Extinction rate of a population with dormancy

Each site of an infinite chain is empty (0) or holds a particle (active, A, or dormant, D). Strings of adjacent sites change as follows:
A → 0 at rate 1
A → D at rate 1.5
D → A at rate 1
A0 → AA and 0A → AA at rate 0.25 each
AA → AD and AA → DA at rate 1 each
A0 → 0A and 0A → A0 at rate 1 each
Bound the gap α above the empty state: the supremum of the rates at which the mean particle number decays exponentially from every finite start.

Bounds are rounded outwards (lower ones down, upper ones up). Percentages come from the printed bounds.

Let [w] count the occurrences of a pattern w, with * for any site, and let a prime denote the expected rate of change. Empty sites can be eliminated, as in [A0] = [A] − [AA] − [AD]. Then
[A]′ = −2[A] + [D] − 2.5[AA] − 0.25[AD] − 0.25[DA]
[D]′ = 1.5[A] − [D] + 2[AA]

Lower bounds. These equations need not close. It is enough to find a combination F, at least a multiple of the particle number, with F′ ≤ −γF in every finite configuration; then α ≥ γ.
- F = 41[A] + 50[D] has F′ = −7[A] − 9[D] − 2.5[AA] − 10.25[AD] − 10.25[DA]. On the configurations A, D, AA, AD, DA, DD, −F′/F is 0.17, 0.18, 0.20, 0.29, 0.29, 0.18. In general −F′ − 0.17F = 0.03[A] + 0.5[D] + 2.5[AA] + 10.25[AD] + 10.25[DA] ≥ 0, so α ≥ 0.17.

Upper bounds. Ending the process once its particles span more than 2 sites only speeds the decay. The shapes A, D, AA, AD, DA, DD then have the generator G = [[−3,1.5,0.5,0,0,0], [1,−1,0,0,0,0], [2,0,−9.5,2.5,2.5,0], [0,1,1,−4.75,0,1.5], [0,1,1,0,−4.75,1.5], [0,0,0,1,1,−2]]. The vector f = (22, 34, 15, 19, 19, 23) has −Gf = (7.5, 12, 3.5, 6.75, 6.75, 8) ≤ 0.356f, so α ≤ 0.356. Widths 1, 2, 3, 5, 7 with f optimized give 0.419, 0.350, 0.291, 0.232, 0.210 (the last in 2 s).

An F with F′ ≥ −γF likewise gives α ≤ γ. Linear programs over the patterns up to each length, verified in integers, give:
length | α ≥ | α ≤ | seconds
1 | 0.177 | 0.314 | 0.2
2 | 0.187 | 0.253 | 0.2
3 | 0.192 | 0.225 | 0.3
4 | 0.193 | 0.212 | 0.7
5 | 0.194 | 0.205 | 7

So 0.194 ≤ α ≤ 0.205, a width of 5.4% of the upper bound. Counts of single sites reach 86% of the upper bound.